Relaxation rate of a birth–death process with inflow

A count n = 0, 1, 2, … rises by one at rate b(n) = 16 (inflow) and falls by one at rate d(n) = 6n + 3 min(n, 3) (decay + service). Bound the generator's gap Δ, with no cut-off on n.

Bounds are rounded outwards (lower ones down, upper ones up), and the constant B in Hardy's inequality is rounded up. Percentages come from the printed bounds.

For any observable f, the differences f(n+1) − f(n) decay under a tridiagonal matrix whose row n is −d(n), a(n) = b(n) + d(n+1), −b(n+1). Constants drop out, so its lowest level is Δ. A positive trial vector with successive ratios v(n) gives Chen's Barta-type bound Δ ≥ inf κ(n), κ = a(n) − d(n)/v(n−1) − b(n+1)v(n).
With v = 1, κ = 6 for n ≥ 3, and runs 9, 9, 9, 6, 6, 6, …. Its least value is at n = 3, so Δ ≥ 6.
With v = 9/8, κ = (2n + 15)/3 for n ≥ 3, and runs 7, 8, 9, 7, 23/3, 25/3, …. Its least value is at n = 0, so Δ ≥ 7.

From π(n+1)/π(n) = b(n)/d(n+1), the equilibrium π runs 0.166, 0.295, 0.262, 0.155, 0.075, 0.031, 0.011, 0.0034, …, with median 2. Hardy's inequality gives Δ ≥ 1/(4B), where B is the largest product of a tail's probability and the resistance Σ1/(πb) between it and the median. From the unrounded π, the largest on each side are 0.4607 × 0.2120 for n ≤ 1 and 0.1219 × 0.6409 for n ≥ 4. So Δ ≥ 1/(4 × 0.0977) ≥ 2.55.

To force κ ≥ x, take p(n) = b(n+1)v(n) from the pivots p(n) = a(n) − x − b(n)d(n)/p(n−1):
n | b | d | a | p at x = 7.9, rounded down | at 8, up
0 | 16 | 0 | 25 | 17.1 | 17
1 | 16 | 9 | 34 | 17.67 | 17.53
2 | 16 | 18 | 43 | 18.8 | 18.58
3 | 16 | 27 | 49 | 18.12 | 17.75
4 | 16 | 33 | 55 | 17.96 | 17.26
5 | 16 | 39 | 61 | 18.35 | 16.85
6 | 16 | 45 | 67 | 19.86 | 16.28
7 | 16 | 51 | 73 | – | 14.88
8 | 16 | 57 | 79 | – | 9.71
9 | 16 | 63 | 85 | – | −26.81
As p(6) ≥ (6/5)b(7), continue with v = 6/5. Then κ(7 + j) − 7.9 ≥ j + 3.4 ≥ 0, so Δ ≥ 7.9. The pivot −26.81 shows that a finite block has a level at or below 8, so Δ ≤ 8.

The same two tests, with x optimized:
pivots kept | tail v | Δ ≥ | Δ ≤ | width over the best upper bound | seconds
2 | 7/6 | 7.19 | 16.7 | 119% | 0.01
4 | 8/7 | 7.83 | 10.6 | 35% | 0.02
6 | 11/10 | 7.951 | 8.57 | 7.8% | 0.02
8 | 11/10 | 7.9747 | 8.070 | 1.2% | 0.02
10 | 21/20 | 7.98145 | 7.9899 | 0.11% | 0.02
12 | 21/20 | 7.98158 | 7.98210 | 0.0065% | 0.02
14 | 21/20 | 7.98159 | 7.98162 | <0.001% | 0.03

So 7.98159 ≤ Δ ≤ 7.98162, a width of under 0.001% of the upper bound. Hardy reaches 32% of that bound, and v = 9/8 reaches 88%. The test function n has ⟨b⟩/Var n ≈ 16.0/1.98, about 1.01 times that bound (uncertified).